Counting the levels of a potential that changes its power

In the continuum in three dimensions, H = −∇² + V(r) (ħ = 1, mass ½), with V(r) = 30(1 + r²)^(1/4). For E = 64, 58 and 50, limit the number N(ℓ) of levels below E with angular momentum ℓ, and the total Σ(2ℓ + 1)N(ℓ).

Limits and their constants are rounded outwards to the digits shown (lower ones down, upper ones up), before being turned into whole counts. The tables' limits and the percentages come from the printed numbers.

In t = ln r, N(ℓ) counts the levels of −d²/dt² − q below −λ², where λ = ℓ + ½ and q = r²(E − V). At E = 64, q = 64r² − 30r²(1 + r²)^(1/4), which peaks at r ≈ 2.9 and vanishes at 4.44. As q ≤ 96.38 ≤ 10.5², only ℓ ≤ 9 can count (Hardy). Each nodal interval needs its own share of ∫q₊^p dt, where q₊ = max(q, 0) (Bargmann for p = 1, otherwise Glaser–Martin–Grosse–Thirring):
∫q₊ dt ≈ 112.561, times 1/2, gives N ≤ 56.29/λ
∫q₊² dt ≈ 7395.8, times 3/16, gives N ≤ 1387/λ³
∫q₊⁴ dt ≈ 4.7703×10⁷, times 945/8192, gives N ≤ 5503000/λ⁷
∫√q₊ dt ≈ 17.430, times 2/π, gives N ≤ 11.10, as V is monotonic (Calogero–Cohn)
Solvable wells in t, with y ∝ r^b, give both limits. Morse's c + A(2y − y²) has ⌈(√A − √(λ² − c))/|b| − ½⌉ levels. Pöschl and Teller's c + Ay/(1 + y)² has ⌈(√(A + b²/4) − 2√(λ² − c))/b − ½⌉ levels. A negative count means none. Interval arithmetic proves:
(a) Aimed at ℓ = 6, y = (r/2.9)^(3/2) allows q ≥ −24.57 + 120(2y − y²), so N ≥ ⌈6.802 − 2√(λ² + 24.57)/3⌉.
(b) Aimed at ℓ = 0, y = (r/2.9)² allows q ≥ 96(2y − y²), so N ≥ ⌈4.398 − λ/2⌉.
(c) Aimed at ℓ = 6, y = (r/2.6)⁴ allows q ≤ 25.47 + 324y/(1 + y)², so N ≤ ⌈4.028 − √(λ² − 25.47)/2⌉ for λ² > 25.47.
(d) Aimed at ℓ = 0, y = (r/2.9)^(5/4) allows q ≤ 98(2y − y²), so N ≤ ⌈7.420 − 4λ/5⌉.
The table has the three integral limits that depend on λ, which are to be rounded down, and the lettered ones, which are to be rounded up. Then come the range that all the limits prove, Calogero and Cohn's included, and the true N from a validated node count.
ℓ | p=1 | p=2 | p=4 | (a) | (b) | (c) | (d) | proved | N
0 | 112.6 | 11100 | 705000000 | 3.48 | 4.14 | none | 7.02 | 5–8 | 5
1 | 37.6 | 411 | 323000 | 3.34 | 3.64 | none | 6.22 | 4–7 | 5
2 | 22.6 | 88.8 | 9020 | 3.10 | 3.14 | none | 5.42 | 4–6 | 4
3 | 16.1 | 32.4 | 856 | 2.75 | 2.64 | none | 4.62 | 3–5 | 4
4 | 12.6 | 15.3 | 148 | 2.33 | 2.14 | none | 3.82 | 3–4 | 3
5 | 10.3 | 8.34 | 36.2 | 1.86 | 1.64 | 2.94 | 3.02 | 2–3 | 3
6 | 8.66 | 5.06 | 11.3 | 1.35 | 1.14 | 1.98 | 2.22 | 2 | 2
7 | 7.51 | 3.29 | 4.13 | 0.80 | 0.64 | 1.26 | 1.42 | 1–2 | 1
8 | 6.63 | 2.26 | 1.72 | 0.24 | 0.14 | 0.61 | 0.62 | 1 | 1
9 | 5.93 | 1.62 | 0.79 | −0.35 | −0.36 | 0.01 | −0.18 | 0 | 0
The total, 186, is bracketed by 5 + 12 + 20 + 21 + 27 + 22 + 26 + 15 + 17 = 165 and 8 + 21 + 30 + 35 + 36 + 33 + 26 + 30 + 17 = 236. For ℓ ≤ 9, Bargmann alone allows 1069, and all the integrals 490. Numerically, as λ rises from ½, N drops at λ ≈ 2.04, 3.87, 5.63, 7.33 and 9.00. These have Σλ ≈ 27.87 and Σλ³ ≈ 1368, which are 50% and 99% of their Lieb–Thirring limits, 56.29 and 1387.

At E = 58, q = 58r² − 30r²(1 + r²)^(1/4), which peaks at r ≈ 2.3 and vanishes at 3.60. As q ≤ 55.55 ≤ 7.5², only ℓ ≤ 6 can count. The integrals are about 64.032, 2423.6, 5193000 and 13.083, so N ≤ 32.02/λ, 454.5/λ³, 599100/λ⁷ and 8.33.
(a) Aimed at ℓ = 4, y = (r/2.3)^(3/2) allows q ≥ −8.42 + 62(2y − y²), so N ≥ ⌈4.749 − 2√(λ² + 8.42)/3⌉.
(b) Aimed at ℓ = 0, y = (r/2.4)² allows q ≥ 55(2y − y²), so N ≥ ⌈3.208 − λ/2⌉.
(c) Aimed at ℓ = 4, y = (r/2.1)⁴ allows q ≤ 13.43 + 196y/(1 + y)², so N ≤ ⌈3.036 − √(λ² − 13.43)/2⌉ for λ² > 13.43.
(d) Aimed at ℓ = 0, y = (r/2.2)^(5/4) allows q ≤ 57(2y − y²), so N ≤ ⌈5.540 − 4λ/5⌉.
ℓ | p=1 | p=2 | p=4 | (a) | (b) | (c) | (d) | proved | N
0 | 64.1 | 3640 | 76700000 | 2.78 | 2.95 | none | 5.14 | 3–6 | 4
1 | 21.4 | 135 | 35100 | 2.57 | 2.45 | none | 4.34 | 3–5 | 3
2 | 12.9 | 29.1 | 982 | 2.19 | 1.95 | none | 3.54 | 3–4 | 3
3 | 9.15 | 10.7 | 93.2 | 1.71 | 1.45 | none | 2.74 | 2–3 | 2
4 | 7.12 | 4.99 | 16.1 | 1.17 | 0.95 | 1.74 | 1.94 | 2 | 2
5 | 5.83 | 2.74 | 3.94 | 0.60 | 0.45 | 0.99 | 1.14 | 1 | 1
6 | 4.93 | 1.66 | 1.23 | 0.003 | −0.05 | 0.36 | 0.34 | 1 | 1
The total, 84, is bracketed by 3 + 9 + 15 + 14 + 18 + 11 + 13 = 83 and 6 + 15 + 20 + 21 + 18 + 11 + 13 = 104.

At E = 50, q = 50r² − 30r²(1 + r²)^(1/4), which peaks at r ≈ 1.7 and vanishes at 2.59. As q ≤ 22.74 ≤ 5.5², only ℓ ≤ 4 can count. The integrals are about 25.5802, 395.57, 141980 and 8.2026, so N ≤ 12.80/λ, 74.17/λ³, 16380/λ⁷ and 5.23.
(a) Aimed at ℓ = 3, y = (r/1.7)^(3/2) allows q ≥ −7.27 + 30(2y − y²), so N ≥ ⌈3.151 − 2√(λ² + 7.27)/3⌉.
(b) Aimed at ℓ = 0, y = (r/1.7)² allows q ≥ 22(2y − y²), so N ≥ ⌈1.845 − λ/2⌉.
(c) Aimed at ℓ = 3, y = (r/1.6)⁴ allows q ≤ 6.69 + 68y/(1 + y)², so N ≤ ⌈1.622 − √(λ² − 6.69)/2⌉ for λ² > 6.69.
(d) Aimed at ℓ = 0, y = (r/1.7)^(5/4) allows q ≤ 23(2y − y²), so N ≤ ⌈3.337 − 4λ/5⌉.
ℓ | p=1 | p=2 | p=4 | (a) | (b) | (c) | (d) | proved | N
0 | 25.6 | 594 | 2100000 | 1.32 | 1.59 | none | 2.94 | 2–3 | 2
1 | 8.54 | 21.98 | 959 | 1.09 | 1.09 | none | 2.14 | 2–3 | 2
2 | 5.12 | 4.75 | 26.9 | 0.69 | 0.59 | none | 1.34 | 1–2 | 1
3 | 3.66 | 1.73 | 2.55 | 0.20 | 0.09 | 0.45 | 0.54 | 1 | 1
4 | 2.85 | 0.82 | 0.44 | −0.35 | −0.41 | −0.21 | −0.26 | 0 | 0
The total, 20, is bracketed by 2 + 6 + 5 + 7 = 20 and 3 + 9 + 10 + 7 = 29.